Temple and Schur bounds for Fe₅ as an edge-capped cubane

All 5 sites are Fe³⁺ (s = 5/2). H = Σ J Sᵢ·Sⱼ over 8 bonds (model values, cm⁻¹):
J = 50 on 1–5, 2–5
J = 30 on 1–2, 1–3, 1–4, 2–3, 2–4, 3–4
Bound E(S), the lowest energy of total spin S, and find the ground state's spin.

Bounds are rounded outwards (lower ones down, upper ones up), and the squared elements w and the terms of Schur's sum are rounded up. Errors and differences come from the printed numbers.

With S(…) summing spins, H is H₀ = 30 S₃·S₄ + 30 S₁·S(3,4,5) + 30 S(1,3,4,5)·S₂ plus V = 20 S₁·S₅ + 20 S₂·S₅. If S(3,4), S(3,4,5) and S(1,3,4,5) have spins a, b and c, H₀ has Kambe's levels ε = 15 a(a+1) − 15 b(b+1) + 15 S(S+1) − 525. Piece by piece,
  20 S₅·S(1,2) ≥ −20×(5/2)×(5 + 1) = −300
So V ≥ −300.

By Weyl, a sector's nth level is at least its nth ε − 300; ρ is this bound for n = 2. Its first Kambe state has ⟨H⟩ = η ≥ E, where each bond of V adds J × projection factors × the dot product of the groups it joins. V's squared elements w to other states follow from 6j symbols, and only nonzero ones are listed. Temple gives E ≥ η − Σw/(ρ − η) if η < ρ. The Schur complement gives E ≥ L if L < ρ and Σ w/(ε − 300 − L) ≤ η − L.

S = 3/2, 84 multiplets: (a, b, c) = (4, 13/2, 4) at ε = −900, (3, 11/2, 3) at −825, (3, 11/2, 4) at −825, (2, 9/2, 2) at −750, …
  η = −900 + 20×(5/13)×(−75/4) + 20×(15/26)×(−25/2) = −15450/13, between −1188.462 and −1188.461, and ρ = −1125.
  To (4, 11/2, 3) at −705: w = 20²×175/104 < 673.1
  To (4, 11/2, 4) at −705: w = (8×20 − 5×20)²×175/4056 < 155.4
  Temple: E ≥ −1188.462 − 828.5/63.461 ≥ −1201.52, worse than Weyl's −1200.
  Schur: L = −1192.88 works, as 673.1/187.88 + 155.4/187.88 ≤ 3.583 + 0.828 = 4.411 ≤ 4.418.

S = 5/2, 111 multiplets: (a, b, c) = (5, 15/2, 5) at ε = −900, (4, 13/2, 4) at −825, (4, 13/2, 5) at −825, (3, 11/2, 3) at −750, …
  η = −900 + 20×(1/3)×(−85/4) + 20×(17/36)×(−15) = −3550/3, between −1183.33334 and −1183.33333, and ρ = −1125.
  To (5, 13/2, 4) at −675: w = 20²×50/21 < 952.381
  To (5, 13/2, 5) at −675: w = (2×20 − 20)²×50/63 < 317.461
  Temple: E ≥ −1183.33334 − 1269.842/58.33333 ≥ −1205.11, worse than Weyl's −1200.
  Schur: L = −1189.26 works, as 952.381/214.26 + 317.461/214.26 ≤ 4.44498 + 1.48167 = 5.92665 ≤ 5.92666.

Diagonalization certifies −1191.536 ≤ E(3/2) ≤ −1191.535. Errors from that upper end, relative to η − E ≈ −1188.461 + 1191.535 = 3.074, with Schur and Ritz keeping the lowest Kambe states exactly:
  Weyl: ≥ −1200 (275%)
  Temple: ≥ −1201.52 (325%)
  1 to 7 states: ≥ −1192.88 (44%), ≤ −1188.461 (100%)
  9 to 16 states: ≥ −1191.560 (0.81%), ≤ −1191.484 (1.7%)
Second-order perturbation theory, −1188.461 − 673.1/195 − 155.4/195 ≈ −1192.71, is too low by 38% of η − E.

For other spins Weyl gives E(1/2) ≥ −1170 from (3, 11/2, 3), E(7/2) ≥ −1095 from (5, 15/2, 5), E(9/2) ≥ −960 from (5, 15/2, 5), and no less for the rest. So S = 3/2 is lowest, by between −1189.26 + 1191.535 = 2.275 and −1183.33333 + 1191.536 = 8.20267 cm⁻¹.